Building the Kantorovich potential of five electrons on 11 sites of a triangular lattice

A finite lattice model has five electrons, at most one per site. Along two unit vectors at 60°, the sites are A (5,0), B (4,1), C (3,2), D (0,3), E (1,3), F (2,3), G (3,3), H (0,4), J (1,4), K (2,4), L (1,5):

         A
        B
       C
  D E F G
   H J K
      L

The gate-screened pair energy 100(1/r − 1/√(r² + 36)) is rounded to w = 84, 42, 34, 23, 18, 14, 13, 11, 9, 9 at squared distances r² = 1, 3, 4, 7, 9, 12, 13, 16, 19, 21. The mean occupations are ρ = A 0.6, B 0.4, C 0.2, D 0.4, E 0.6, F 0.4, G 0.2, H 0.4, J 0.7, K 0.4, L 0.7. A plan is a mixture of configurations (lists of occupied sites) with these means, and V is the least mean repulsion of any plan. No quantum state with these occupations has less.

The pair energies are
   B  C  D  E  F  G  H  J  K  L
A 84 34  9 13 18 23  9 11 13  9
B    84 14 23 34 42 13 18 23 13
C       23 42 84 84 23 34 42 23
D          84 34 18 84 42 23 23
E             84 34 84 84 42 34
F                84 42 84 84 42
G                   23 42 84 34
H                      84 34 42
J                         84 84
K                            84

Given any potential u on the sites, call a configuration's repulsion minus its sum of u its net energy. If c is the lowest of the 462 net energies, averaging gives V ≥ c + Σ u_i ρ_i. Start from the Hartree potential Σ_{j≠i} w_ij ρ_j, rounded: u = A 86, B 145, C 205, D 172, E 232, F 261, G 205, H 222, J 256, K 241, L 178. The lowest is BDFHK, with c = 385 − 145 − 172 − 261 − 222 − 241 = −656, so V ≥ −656 + 993 = 337.

If every lowest configuration has at most k electrons in a set S, but ρ(S) > k, raising u on S by δ gains δ(ρ(S) − k), until a fuller configuration ties. Each step scans many sets for an S with a large gain. It lists the configurations that are lowest, then one that ties with them soonest and its present net energy.
1. S = EFJL has ρ = 2.4 but gets 1 from BDFHK. BFGHL has 2 there, at 369 − 145 − 261 − 205 − 222 − 178 = −642, so δ = 14. Now u = (86, 145, 205, 172, 246, 275, 205, 222, 270, 241, 192), c = −670, V ≥ 356.6.
2. S = AEFGJKL has ρ = 3.6 but gets at most 3 from BDFHK, BFGHL. AFGHL has 4 there, at 326 − 86 − 275 − 205 − 222 − 192 = −654, so δ = 16. Now u = (102, 145, 205, 172, 262, 291, 221, 222, 286, 257, 208), c = −718, V ≥ 366.2.
3. S = ADEHJKL has ρ = 3.8 but gets at most 3 from AFGHL, BFGHL. ACEJK has 4 there, at 399 − 102 − 205 − 262 − 286 − 257 = −713, so δ = 5. Now u = (107, 145, 205, 177, 267, 291, 221, 227, 291, 262, 213), c = −733, V ≥ 370.2.
4. S = DEHJ has ρ = 2.1 but gets at most 2 from ACEJK, AFGHL. AEGHJ has 3 there, at 407 − 107 − 267 − 221 − 227 − 291 = −706, so δ = 27. Now u = (107, 145, 205, 204, 294, 291, 221, 254, 318, 262, 213), c = −787, V ≥ 372.9.
5. S = ADFJL has ρ = 2.8 but gets 2 from ACEJK, AEGHJ. AEGJL has 3 there, at 368 − 107 − 294 − 221 − 318 − 213 = −785, so δ = 2. Now u = (109, 145, 205, 206, 294, 293, 221, 254, 320, 262, 215), c = −791, V ≥ 374.5.
6. S = ABKL has ρ = 2.1 but gets at most 2 from ACEJK, AEGHJ, AEGJL, BDFJL. BEHKL has 3 there, at 392 − 145 − 294 − 254 − 262 − 215 = −778, so δ = 13. Now u = (122, 158, 205, 206, 294, 293, 221, 254, 320, 275, 228), c = −817, V ≥ 375.8.
7. S = ACDHL has ρ = 2.3 but gets 2 from ACEJK, AEGJL, BDFJL, BEHKL. ACEHK has 3 there, at 336 − 122 − 205 − 294 − 254 − 275 = −814, so δ = 3. Now u = (125, 158, 208, 209, 294, 293, 221, 257, 320, 275, 231), c = −823, V ≥ 376.7.
8. S = HJ has ρ = 1.1 but gets 1 from ACEHK, ACEJK, AEFHL, AEGHL, AEGJL, BDFJL, BEHKL. ACHJK has 2 there, at 368 − 125 − 208 − 257 − 320 − 275 = −817, so δ = 6. Now u = (125, 158, 208, 209, 294, 293, 221, 263, 326, 275, 231), c = −829, V ≥ 377.3.
9. S = DEHJ has ρ = 2.1 but gets 2 from ACEHK, ACEJK, ACHJK, AEFHL, AEGHL, AEGJL, BDFJL, BEHKL. BEHJK has 3 there, at 489 − 158 − 294 − 263 − 326 − 275 = −827, so δ = 2. Now u = (125, 158, 208, 211, 296, 293, 221, 265, 328, 275, 231), c = −833, V ≥ 377.5.
10. S = ADKL has ρ = 2.1 but gets at most 2 from ACEHK, ACEJK, ACHJK, AEFHL, AEGHL, AEGJL, BDFJL, BEHJK, BEHKL. ACDJK has 3 there, at 315 − 125 − 208 − 211 − 328 − 275 = −832, so δ = 1. Now u = (126, 158, 208, 212, 296, 293, 221, 265, 328, 276, 232), c = −835, V ≥ 377.6.
11. S = DEHJ has ρ = 2.1 but gets 2 from ACDJK, ACEHK, ACEJK, ACHJK, ADFJL, AEFHL, AEGHL, AEGJL, BDFJL, BEHKL. BEHJK has 3 there, at 489 − 158 − 296 − 265 − 328 − 276 = −834, so δ = 1. Now u = (126, 158, 208, 213, 297, 293, 221, 266, 329, 276, 232), c = −837, V ≥ 377.7.

The lowest configurations can now be mixed into ρ, and such a plan attains the bound:
probability | configuration | repulsion | sum of u
0.2 | ACDJK | 34 + 9 + 11 + 13 + 23 + 34 + 42 + 42 + 23 + 84 = 315 | 1152
0.2 | AEFHL | 13 + 18 + 9 + 9 + 84 + 84 + 34 + 42 + 42 + 42 = 377 | 1214
0.2 | AEGJL | 13 + 23 + 11 + 9 + 34 + 84 + 34 + 42 + 34 + 84 = 368 | 1205
0.2 | BDFJL | 14 + 34 + 18 + 13 + 34 + 42 + 23 + 84 + 42 + 84 = 388 | 1225
0.1 | BEHJK | 23 + 13 + 18 + 23 + 84 + 84 + 42 + 84 + 34 + 84 = 489 | 1326
0.1 | BEHKL | 23 + 13 + 23 + 13 + 84 + 42 + 34 + 34 + 42 + 84 = 392 | 1229
Hence V = 0.2·315 + 0.2·377 + 0.2·368 + 0.2·388 + 0.1·489 + 0.1·392 = 377.7, which is 118.68 below the mean field, Σ_{i<j} w_ij ρ_i ρ_j = 496.38. Relative to that 118.68, the gap was 34% initially, 6.3% after step 3, 1.6% after step 6, 0.17% after step 9 and 0.084% after step 10.

Since c doesn't depend on ρ, the same u is a tangent bound for every other density:
charge moved | tangent bound | exact | an optimal plan
0.1 from C to B | 377.7 − 0.1·50 = 372.7 | 377.3 | 0.2 BDFJL + 0.1 ABEJK + 0.1 ACDJK + 0.1 ADFJL + 0.1 AEFHL + 0.1 AEGHL + 0.1 AEGJL + 0.1 BEHJK + 0.1 BEHKL
0.1 from G to H | 377.7 + 0.1·45 = 382.2 | 383.5 | 0.2 ADFJL + 0.2 BEHJK + 0.1 ACDJK + 0.1 ACEJL + 0.1 AEFHL + 0.1 AEGHL + 0.1 BDFJL + 0.1 BEHKL
0.3 from H to G | 377.7 − 0.3·45 = 364.2 | 373.7 | 0.3 AEGJL + 0.1 ACDJK + 0.1 ACEJK + 0.1 AEFGL + 0.1 BDFJK + 0.1 BDFJL + 0.1 BDFKL + 0.1 BEGHL
0.4 from D to E | 377.7 + 0.4·84 = 411.3 | 416.3 | 0.2 ACEJK + 0.2 AEFJL + 0.2 AEGJL + 0.2 BEFHL + 0.1 BEHJK + 0.1 BEHKL